7 repelling beads joined by 8 springs

Classical beads a to g move in three dimensions. Each of the springs ab, ac, bc, bd, be, bf, de, fg has the energy r²/2, and each of the 21 pairs of beads adds 1/r, r being their distance. Springs can cross. Enclose the lowest energy E₀.

Bounds are rounded outwards (lower ones down, upper ones up), the best c down, and energies in other dimensions up. Unless stated otherwise, gaps come from the printed bounds.

For any w > 0, 1/r ≥ m(w) − wr²/2 with m = (3/2)w^(1/3), and equality at w = 1/r³. Giving each pair a weight w leaves Σ m(w) plus a quadratic form in the positions, with the matrix Ω = L − L(w), where L is the springs' graph Laplacian and L(w) that of the weights. So Ω ⪰ 0 proves E₀ ≥ Σ m(w).

Equal weights. The degrees are 2, 5, 2, 2, 2, 2, 1, and det(λ − L) = λ(λ − 1)(λ − 3)²(λ³ − 9λ² + 19λ − 7). Its lowest nonzero root, 0.46593, must cover the eigenvalue 7w of L(w), so w = 0.06656 (rounded down) and E₀ ≥ 12.76.

Paths. There are 8, 9, 4 pairs at graph distances D = 1, 2, 3. Try w = c/D³. By Cauchy–Schwarz a pair's r² is at most D times the sum of r² along a shortest path, so it loads each spring there by c/D², shared equally among such paths. The loads, divided by c, are
bf: 1 + 5/4 + 4/9 = 2.6944
ab bc bd be: 1 + 3/4 + 1/9 = 1.8611
fg: 1 + 1/4 + 4/9 = 1.6944
ac de: 1
Loads up to 1 keep Ω ⪰ 0, so c ≈ 0.3711. The unrounded c gives m ≈ 1.0780, 0.5390, 0.3593 and E₀ ≥ 14.91. Testing Ω directly allows c = 0.4954, for 16.41.

Free weights. E is convex in the Gram matrix of the beads, so its minimum in 6 dimensions is easy to find, and its unrounded distances give the best w, here rounded down.
pairs | D | r | w | m | r in 3D
ab bc bd be | 1 | 1.249 | 0.513 | 1.2008 | 1.25
ac de | 1 | 0.970 | 1.09 | 1.5437 | 0.97
bf | 1 | 1.530 | 0.279 | 0.9802 | 1.53
fg | 1 | 1.180 | 0.609 | 1.2714 | 1.18
ad ae cd ce | 2 | 2.187 | 0.0955 | 0.6856 | 2.09–2.30
af cf df ef | 2 | 2.328 | 0.0792 | 0.6442 | 2.33
bg | 2 | 2.710 | 0.0502 | 0.5533 | 2.71
ag cg dg eg | 3 | 3.405 | 0.0253 | 0.4404 | 3.40
Ω has the diagonal 0.102, 2.619, 0.102, 0.102, 0.102, 0.795, 0.24, and exact elimination finds only the positive pivots 0.102, 0.282, 0.01, 0.006, 0.002, 0.002. So E₀ ≥ 17.776. Weights of 14 digits (<0.01 s) give 17.7837, and with the best of 150 descents in 3D,
17.7837 ≤ E₀ ≤ 17.7903.

Relative to the upper bound, the gap is 28% with equal weights, 16% with paths, 7.8% with the best c and 0.037% with free weights. The relaxed optimum spans 4 dimensions (numerically), with Σx² = 9.95, 4.31, 0.470, 0.470 along its principal axes. The trial has Σx² = 9.93, 4.35, 0.933. Of the gap, from unrounded values, 0.1% is the quadratic form Ω, and the tangents lose 99.9%, led by the row of ad (98.8%). The best energies found in 1D (20.3959) and in 2D (17.8942) obey the same bound.